When does the tail 1/r⁸ + 1/r¹⁰ outside a hard core first bind in the s wave? Pointwise and averaged bounds

Take H = −∇² − g v(r) (ħ = 1, mass ½) in the continuum in three dimensions, with v(r) = 1/r⁸ + 1/r¹⁰ outside a hard core at r = 1, where the wavefunction vanishes. Bound states with ℓ = 0 appear at g = g₁, g₂, …. Write the radial function at zero energy as f/r, and bound g₁ by iterating from f₀ = 1. Compare the start 1 − 1/r², and the case of ℓ = 1.

Bounds are rounded outwards (lower ones down, upper ones up), and Temple's parameter ρ is rounded down. Errors and gaps come from the printed numbers.

Let h = Gf be the bounded solution of −h″ = v f with h(1) = 0. G has a positive kernel and eigenvalues 1/gⱼ, so g₁ lies between the extremes of f/Gf for any positive f (Collatz–Wielandt). Put fₙ₊₁ = Gfₙ.

v f₀ = 1/r⁸ + 1/r¹⁰
f₁ = 19/504 − 1/(42r⁶) − 1/(72r⁸)
f₀/f₁ has its minimum 1/(19/504) = 504/19 ≈ 26.526 at r = ∞, and diverges at r = 1. Indeed f₀ − (504/19)f₁ = z⁶(12 + 7z²)/19 ≥ 0, with z = 1/r.
v f₁ = 19/(504r⁸) + 19/(504r¹⁰) − 1/(42r¹⁴) − 19/(504r¹⁶) − 1/(72r¹⁸)
f₂ = 582689/561375360 − 19/(21168r⁶) − 19/(36288r⁸) + 1/(6552r¹²) + 19/(105840r¹⁴) + 1/(19584r¹⁶)
f₁/f₂ has its minimum (19/504)/(582689/561375360) = 21162960/582689 ≈ 36.319 at r = ∞, and has its maximum, from the slopes, (16/63)/(19352/4385745) = 139230/2419 ≈ 57.557 at r = 1. Indeed f₁ − (21162960/582689)f₂ = z⁶(1 − z²)(860484 + 1362433z² + 1362433z⁴ + 819793z⁶ + 181545z⁸)/97891752 ≥ 0, with z = 1/r. Then f₃ and f₄ are found in the same way, but not written out.

G is symmetric, so aᵢ₊ⱼ = ∫₁^∞ v fᵢ fⱼ dr depends only on i + j, and each aₖ/aₖ₊₁ is a Rayleigh quotient above g₁.
a₀ = 1/7 + 1/9 = 16/63 ≈ 0.2539683
a₁ = 19/3528 + 19/4536 − 1/546 − 19/7560 − 1/1224 = 19352/4385745 ≈ 0.004412477, a₀/a₁ = 139230/2419 ≈ 57.55684
a₂ ≈ 0.000104938655, a₁/a₂ = 332987445/7919192 ≈ 42.04816
a₃ ≈ 2.58999290×10⁻⁶, a₂/a₃ ≈ 40.51697
a₄ ≈ 6.43464299×10⁻⁸, a₃/a₄ ≈ 40.25076

Temple's inequality needs a number ρ ≤ g₂. Here Tr G = ∫₁^∞ r v (1 − 1/r) dr = 19/504 ≈ 0.037698, so g₁ ≤ a₁/a₂ ≤ 42.05 gives g₂ ≥ 1/(19/504 − 1/42.05) ≥ 71.8. With ρ = 71.8, g₁ ≥ (ρaₖ₊₁ − aₖ)/(ρaₖ₊₂ − aₖ₊₁) if the numerator is positive, and k = 0 gives about 0.0628476/0.00312212. The row for fₙ gives the extremes of fₙ₋₁/fₙ, and then Temple's lower and Rayleigh's upper bound from the unrounded moments up to a₂ₙ, each pair with its relative gap.

iterate | least ratio | greatest | gap/g₁ | Temple | Rayleigh | gap/g₁
f₁ | 26.5 | none | open | 20.1 | 42.1 | 55%
f₂ | 36.3 | 57.6 | 53% | 39.91 | 40.251 | 0.85%
f₃ | 39.22 | 42.1 | 7.2% | 40.173 | 40.1873 | 0.036%
f₄ | 39.96 | 40.52 | 1.4% | 40.18391 | 40.18453 | 0.0015%

A validated node count gives 40.184394 < g₁ < 40.184395, and g₂ ≈ 189.6. Measured from the middle of that interval, the last step divided the least ratio's error by 4.3 and Rayleigh's by 21. Knowing g₂ ≥ 189 would raise Temple's bound at f₂ to 40.1787, and cut its error from 0.68% to 0.014%.

Starting instead from f₀ = 1 − 1/r²:
v f₀ = 1/r⁸ − 1/r¹²
f₁ = 17/1155 − 1/(42r⁶) + 1/(110r¹⁰)
f₀/f₁ has an interior minimum just above 36.2 at r ≈ 1.1, and has its maximum 1/(17/1155) = 1155/17 ≈ 67.941 at r = ∞. Then f₂ is found in the same way, but not written out.
a₀ = 1/7 − 1/9 − 1/11 + 1/13 = 160/9009 ≈ 0.01776002
a₁ = 17/8085 − 17/12705 − 1/546 + 38/19635 − 1/2310 = 1712/3930927 ≈ 0.0004355207, a₀/a₁ = 13090/321 ≈ 40.77882
a₂ ≈ 0.000010809983, a₁/a₂ ≈ 40.28875
So a₁/a₂ gives g₁ ≤ 40.29, an error of 0.26% instead of 4.8%, and f₁/f₂ lies between 38.9 and 42.2, a gap of 8.2% instead of 53%.

For ℓ = 1, the radial function is f/r², −h″ + 2h′/r = v f with h(1) = 0, and aᵢ₊ⱼ = ∫₁^∞ v fᵢ fⱼ dr/r². From f₀ = 1:
v f₀ = 1/r⁸ + 1/r¹⁰
f₁ = 71/2376 − 1/(54r⁶) − 1/(88r⁸)
f₀/f₁ has its minimum 1/(71/2376) = 2376/71 ≈ 33.465 at r = ∞, and diverges at r = 1. Indeed f₀ − (2376/71)f₁ = z⁶(44 + 27z²)/71 ≥ 0, with z = 1/r. Then f₂ is found in the same way, but not written out.
a₀ = 1/9 + 1/11 = 20/99 ≈ 0.2020202
a₁ = 71/21384 + 71/26136 − 1/810 − 71/40392 − 1/1672 = 116168/47485845 ≈ 0.002446371, a₀/a₁ = 2398275/29042 ≈ 82.57954
a₂ ≈ 0.000042135536, a₁/a₂ ≈ 58.05957
a₃ ≈ 7.6108518×10⁻⁷, a₂/a₃ ≈ 55.36244
a₄ ≈ 1.3880978×10⁻⁸, a₃/a₄ ≈ 54.82936
Tr G = 71/2376 ≈ 0.029882 and g₁ ≤ a₁/a₂ ≤ 58.06 allow ρ = 78.9. Temple's quotient at f₂ is about 0.0000179141/(3.34124×10⁻⁷), so the moments give 53.6 ≤ g₁ ≤ 54.83, while f₁/f₂ lies between 47.6 and 82.6. These gaps are 2.2% and 64% of the node count's g₁ ≈ 54.67.